Particular solutions in a notched heptagon

The vertices are A(0, 0), B(2, 0), C(9, 1), D(8, 4), E(3, 4), F(5, 3) and G(0, 2), anticlockwise. Enclose the lowest eigenvalues of the continuum −∇² with hard walls.

Bounds are rounded outwards (lower ones down, upper ones up), and the relative error ε is rounded up.

In polar coordinates about a corner, with θ = 0 on the next side and continuous across the polygon, write [ν] = J_ν(1.17r) sin νθ. If ν is a multiple of 180°/angle, this vanishes on both adjacent sides. The sum u of the terms below solves −∇²u = 1.17²u exactly, and is fitted to be small on the walls. Every fit starts from an accurate finite-element estimate of the level.

corner | angle | terms | r, θ at (6, 2) | value there
A | 90° | −1.4[2] | 6.325, 18.4° | 0.2092
B | 171.87° | 0.73[1.047] − 1.01[2.095] − 2.68[3.142] | 4.472, 18.4° | −0.8781
C | 79.70° | −1.15[2.259] | 3.162, 53.1° | −0.4532
D | 108.43° | 1.92[1.660] + 1.82[3.320] | 2.828, 45.0° | 1.0995
E | 26.57° | −2.54[6.776] | 3.606, −7.1° | 0.0512
F | 322.13° | 0.93[0.559] + 1.13[1.118] − 0.06[1.676] − 0.67[2.235] + 0.46[2.794] + 0.49[3.353] − 0.7[3.912] | 1.414, 123.7° | 1.0964
G | 101.31° | 1.51[1.777] − 1.66[3.553] | 6.000, 90.0° | −0.1287

side | u at its midpoint, corner by corner | proved bound on its size along the side
AB | −0.007 + 0.066 − 0.197 − 0.212 + 0.319 = −0.031 | 0.037
BC | 0.077 − 0.227 − 0.027 + 0.372 − 0.164 = 0.031 | 0.051
CD | −0.179 + 0.593 − 0.555 + 0.158 − 0.006 = 0.011 | 0.030
DE | 0.166 − 0.071 − 0.024 − 0.113 + 0.068 = 0.026 | 0.042
EF | 0.388 − 0.644 + 0.306 + 0.304 − 0.348 = 0.006 | 0.029
FG | −0.460 + 0.492 + 0.199 − 0.203 − 0.0001 ≈ 0.028 | 0.033
GA | −0.0279 − 0.0891 + 0.1702 + 0.0413 − 0.0956 = −0.0011 | 0.019

On the disc of radius 1.4 about (6, 2), the angular mean of u is 0.996 J₀(1.17r), whose square integrates to 0.996²π×1.4²(J₀² + J₁²), with J₀ = 0.434 and J₁ = 0.573 at the rim. So ‖u‖ ≥ 1.77. Then ε = (wall maximum)√area/‖u‖ ≤ 0.051√24.5/1.77 ≤ 0.15, and Moler–Payne puts a level between 1.17²/(1 ± ε), in [1.19, 1.62]. It is λ₁, since finite elements prove λ₂ ≥ 2.00. Longer sums, with the wavenumber refitted, give:

terms | relative error ε | lower | upper | time
24 | 0.037 | 1.34 | 1.45 | 0.6 s
32 | 0.014 | 1.378 | 1.418 | 0.6 s
40 | 0.0065 | 1.388 | 1.407 | 0.6 s
48 | 0.0034 | 1.3927 | 1.4023 | 0.6 s

With one corner left out and all 40 terms placed at the others, ε is useless without F (ν = 0.559), 0.019 without D (ν = 1.660), 0.0068 without E (ν = 6.776), 0.0054 without A (ν = 2), 0.0051 without C (ν = 2.259), 0.0051 without G (ν = 1.777) and 0.0040 without B (ν = 1.047).

Higher levels are enclosed in the same way, and numbered by finite-element bounds on their neighbours.

level | the one before ≤ | the next ≥ | ε, 48 terms | enclosure
2 | 1.40 | 2.68 | 0.00065 | 2.0150 to 2.0177
3 | 2.02 | 3.55 | 0.0029 | 2.706 to 2.722
4 | 2.72 | 4.08 | 0.0070 | 3.583 to 3.634